Delsarte–Yudin bounds for 22 axes on ℝP² with the frame potential (1 − r²)^(9/2)

N = 22 undirected axes in ℝ³ act as classical particles. Two at an angle θ have the distance r = sin θ. The energy E sums (1 − r²)^(9/2) over all 231 pairs, and E₀ is its minimum. Particles may coincide.

Bounds, including those on the energy's second difference in N, are rounded outwards (lower ones down, upper ones up). Gaps and the slack on the trial come from the printed bounds.

With t = cos²θ, a pair has f(t) = t^(9/2). The zonal polynomials of ℝP² are P₁ = (3t − 1)/2, P₂ = (35t² − 30t + 3)/8, P₃ = (231t³ − 315t² + 105t − 5)/16, P₄ = (6435t⁴ − 12012t³ + 6930t² − 1260t + 35)/128, P₅ = (46189t⁵ − 109395t⁴ + 90090t³ − 30030t² + 3465t − 63)/256, … By the addition theorem, each structure factor S_k = 1 + (1/11) Σ_pairs P_k(t) is a sum of squares. For h = Σ c_k P_k,
E = 242 c₀ − 11 h(1) + Σ_pairs (f − h) + 11 Σ_(k≥1) c_k S_k,
so E₀ ≥ 242 c₀ − 11 h(1) if h ≤ f and c₁, c₂, … ≥ 0. Numerically f = 0.100 + 0.375 P₁ + 0.338 P₂ + 0.152 P₃ + 0.0332 P₄ + 0.00205 P₅ − 0.000111 P₆ + (1.61×10⁻⁵) P₇ − (3.52×10⁻⁶) P₈ + … The negative P₆ term rules out h = f.

Linear programs find h, and interval arithmetic proves h ≤ f. The dual optimum (uncertified) gives a particle w partners at each contact point t, and its first negative S_k shows the least degree worth trying next.
degree | t (w) with w ≥ 0.01 | f(t) | lower bound | next S_k ≤ −0.002 (k ≤ 30) | seconds
1 | 0.302 (21) | 0.005 | 1.0 | S₂ = −6.5 | 0.05
2 | 0 (9.2), 0.537 (11.8) | 0, 0.061 | 7.89 | S₃ = −4.6 | 0.04
3 | 0.099 (13.3), 0.651 (7.7) | 3×10⁻⁵, 0.145 | 12.319 | S₄ = −2.8 | 0.04
4 | 0 (5.5), 0.227 (9.6), 0.699 (6) | 0, 0.001, 0.2 | 13.1811 | S₅ = −0.48 | 0.05
5 | 0 (5.4), 0.22 (9.5), 0.689 (6.1), 1 (0.05) | 0, 0.001, 0.187, 1 | 13.1921 | S₇ = −1.4 | 0.06
7 | 0.008 (6), 0.234 (9), 0.695 (6), 1 (0.03) | 4×10⁻¹⁰, 0.001, 0.195, 1 | 13.1933 | S₈ = −1.1 | 0.07
9 | 0.004 (5.4), 0.177 (5.1), 0.287 (4.7), 0.701 (5.8), 1 (0.01) | 2×10⁻¹¹, 0.0004, 0.004, 0.202, 1 | 13.1936 | S₁₄ = −0.28 | 0.07
14 | 0 (2.7), 0.009 (2.8), 0.179 (5.1), 0.289 (4.6), 0.701 (5.8), 1 (0.01) | 0, 6×10⁻¹⁰, 0.0004, 0.004, 0.202, 1 | 13.1936 | S₁₅ = −0.012 | 0.09
30 | 0 (2.7), …, 0.215 (0.37), 0.289 (4.5), 0.701 (5.8), 1 (0.01) | 0, …, 0.001, 0.004, 0.202, 1 | 13.1936 | – | 0.1

The best of 300 descents has, numerically, the point group Oh and 3 kinds of site (12 + 6 + 4), with t from 0 to 0.732. Its S_k start 0, 0.00034, 0.0026, 0.028, 0.15, 4.5, 0.44, 0.20. Its verified energy gives 13.1936 ≤ E₀ ≤ 13.2140. Random positions average 23.100, so the correlation energy (the amount that the upper bound saves) is 9.886. Relative to the correlation energy, the gap is 124% at degree 1, 54% at 2, 9.1% at 3, 0.33% at 4, 0.22% at 5, 0.21% at 7, 0.21% at 9, 0.21% at 14 and 0.21% at 30.

A short certificate is exactly
h = 0.099959 + 0.37498 P₁ + 0.33747 P₂ + 0.15233 P₃ + 0.0332 P₄ + 0.00206 P₅,
with h ≤ f proved on 10 subintervals. It has h(1) = 0.999999 against f(1) = 1, so E₀ ≥ 13.1900. Its slack on the trial is 0.0240. From unrounded values, the S_k supply 81.2% of that, including S₂ (5.3%), S₃ (18.3%), S₄ (43.2%) and S₅ (14.4%). The table shares out the rest, assigning the trial's pairs to the nearest local minimum of f − h.
t | P₁, P₂, P₃, P₄, P₅ | f | h | pairs | share of slack
0 | −0.5, 0.375, −0.313, 0.273, −0.246 | 0 | −0.000012 | 63 | 6.8%
0.221 | −0.169, −0.24, 0.332, −0.151, −0.11 | 0.001121 | 0.001114 | 102 | 7.7%
0.687 | 0.531, −0.136, −0.415, −0.166, 0.216 | 0.184631 | 0.184623 | 66 | 4.3%
1 | 1, 1, 1, 1, 1 | 1.000000 | 0.999999 | 0 | 0%

The same h gives E₀ ≥ 0.0499795N² − 0.4999995N for every N.
N | lower | upper
20 | 9.9918 | 10.0587
21 | 11.5409 | 11.5750
22 | 13.1900 | 13.2140
23 | 14.9391 | 14.9577
24 | 16.7882 | 16.8043
With the best bounds for 22, this puts E₀(23) − 2E₀(22) + E₀(21) between 0.052 and 0.146.